Bottom of the lowest band, from local energies, in a base-centred orthorhombic lattice with space group C222₁

A particle in the infinite continuum has H = −∇² + V, where

V = C₁ − C₂ + 0.8 C₃
C₁ = cos x cos y
C₂ = cos x sin y sin z
C₃ = sin x cos y cos z

The coordinates are the phases bᵢ·r of the conventional cell's reciprocal basis, so ∇² = ∂x² + 0.75∂y² + 1.25∂z², with energies in units of ħ²b₁²/2m. Reciprocal vectors G = (h, j, l) have integer entries with h + j even, and |G|² = h² + 0.75j² + 1.25l². Bound the least energy E₀, which is measured from V's mean.

Bounds are rounded outwards (lower ones down, upper ones up). Percentages come from the printed numbers.

Term by term V ≥ −(1×1 + 1×1 + 0.8×1) = −2.8, and subdividing the cell proves V ≥ v = −1.42. To improve on E₀ ≥ −1.42, write H = (∇ + ∇S)†·(∇ + ∇S) + ε, with S real and periodic. Here ε = V + ∇²S − |∇S|² is the local energy of exp(−S). The first term is nonnegative and annihilates exp(−S), so min ε ≤ E₀ ≤ max ε (Barta).

Build S from C₁, C₂ and C₃. Each symmetrized wave C below has −∇²C = tC, so its coefficient in ∇Cᵢ·∇Cⱼ is that in CᵢCⱼ times (tᵢ + tⱼ − t)/2.

wave | t | size at most
C₁ | 1.75 | 1
C₂ | 3 | 1
C₃ | 3 | 1
C₄ = cos 2y | 3 | 1
C₅ = cos 2x | 4 | 1
C₆ = sin 2y sin z | 4.25 | 1
C₇ = cos 2z | 5 | 1
C₈ = sin 2x cos z | 5.25 | 1
C₉ = cos 2x cos 2y | 7 | 1
C₁₀ = cos 2y cos 2z | 8 | 1
C₁₁ = cos 2x sin 2y sin z | 8.25 | 1
C₁₂ = sin 2x cos 2y cos z | 8.25 | 1
C₁₃ = cos 2x cos 2z | 9 | 1
C₁₄ = cos 2x cos 2y cos 2z | 12 | 1
C₁₅ = sin 2x sin 2y sin 2z | 12 | 1

C₁² = 1/4 + (1/4) C₄ + (1/4) C₅ + (1/4) C₉, so |∇C₁|² = 7/16 + (1/16) C₄ − (1/16) C₅ − (7/16) C₉
C₁C₂ = (1/4) C₆ + (1/4) C₁₁, so ∇C₁·∇C₂ = (1/16) C₆ − (7/16) C₁₁
C₁C₃ = (1/4) C₈ + (1/4) C₁₂, so ∇C₁·∇C₃ = −(1/16) C₈ − (7/16) C₁₂
C₂² = 1/8 − (1/8) C₄ + (1/8) C₅ − (1/8) C₇ − (1/8) C₉ + (1/8) C₁₀ − (1/8) C₁₃ + (1/8) C₁₄, so |∇C₂|² = 3/8 − (3/16) C₄ + (1/8) C₅ − (1/16) C₇ + (1/16) C₉ − (1/8) C₁₀ + (3/16) C₁₃ − (3/8) C₁₄
C₂C₃ = (1/8) C₁₅, so ∇C₂·∇C₃ = −(3/8) C₁₅
C₃² = 1/8 + (1/8) C₄ − (1/8) C₅ + (1/8) C₇ − (1/8) C₉ + (1/8) C₁₀ − (1/8) C₁₃ − (1/8) C₁₄, so |∇C₃|² = 3/8 + (3/16) C₄ − (1/8) C₅ + (1/16) C₇ + (1/16) C₉ − (1/8) C₁₀ + (3/16) C₁₃ + (3/8) C₁₄

For S = s₁C₁ + s₂C₂ + s₃C₃, ε has mean −0.4375 s₁² − 0.375 s₂² − 0.375 s₃², and its terms include C₁ times 1 − 1.75 s₁, C₂ times −1 − 3 s₂ and C₃ times 0.8 − 3 s₃.

The coefficients 4/7, −1/3 and 4/15 would make ∇²S cancel V. Tuned for a term-by-term estimate, S = 0.57 C₁ − 0.33 C₂ + 0.26 C₃ gives
ε = −0.20833125 + 0.0025 C₁ − 0.01 C₂ + 0.02 C₃ − 0.0125625 C₄ + 0.01514375 C₅ + 0.0235125 C₆ + 0.00258125 C₇ + 0.018525 C₈ + 0.1311125 C₉ + 0.0220625 C₁₀ − 0.1645875 C₁₁ + 0.129675 C₁₂ − 0.03309375 C₁₃ + 0.0154875 C₁₄ − 0.06435 C₁₅.
The waves add up to at most 0.6652 in size, so E₀ ≥ −0.874.

Tuned for the true minimum, S = 0.42 C₁ − 0.3 C₂ + 0.22 C₃ gives
ε = −0.129075 + 0.265 C₁ − 0.1 C₂ + 0.14 C₃ − 0.003225 C₄ + 0.005825 C₅ + 0.01575 C₆ + 0.0026 C₇ + 0.01155 C₈ + 0.068525 C₉ + 0.0173 C₁₀ − 0.11025 C₁₁ + 0.08085 C₁₂ − 0.02595 C₁₃ + 0.0156 C₁₄ − 0.0495 C₁₅.
At (0, π, π/2), ε ≈ −0.333, and subdivision proves −0.374 ≤ ε ≤ 0.30 everywhere.

Since min ε is concave in S, it can be maximized numerically, and then proved by subdivision. The listed waves join S in order of their terms' sizes in the last ε above. The shortfall is measured from the upper end of −0.20224 ≤ E₀ ≤ −0.20223, which Ritz's method and a Schur complement give in 566 fully symmetric functions (the ground state is positive, so it has that symmetry).

waves in S | rounded coefficients of C₁, C₂, C₃ | E₀ ≥ | relative shortfall | time
C₁, C₂ and C₃ | 0.41, −0.30, 0.22 | −0.373 | 84% | 79 ms
+ C₁₁, C₁₂ | 0.46, −0.31, 0.23 | −0.331 | 64% | 0.3 s
+ C₉, C₁₃, C₁₅ | 0.52, −0.34, 0.25 | −0.265 | 31% | 0.8 s
+ C₄, C₅, C₆, C₇, C₈, C₁₀, C₁₄ | 0.54, −0.32, 0.26 | −0.228 | 13% | 2.3 s
+ 15 more from the previous row's ε | 0.55, −0.33, 0.26 | −0.2088 | 3.2% | 0.7 s

Add one wave to C₁, C₂ and C₃ and optimize again, for six of the twelve others. C₉ with a rounded coefficient of 0.010 gives E₀ ≥ −0.356 (removing 10% of the shortfall), C₁₀ with 0.0050 gives −0.357 (9.4%), C₁₁ with −0.011 gives −0.338 (20%) and C₁₃ with −0.0037 gives −0.357 (9.4%). C₁₂ and C₁₅ each remove little or nothing.

Second-order perturbation theory gives −1²×(1/4)/1.75 − 1²×(1/8)/3 − 0.8²×(1/8)/3 ≈ −0.2112, which is provably too low, by about 4.4% of |E₀|.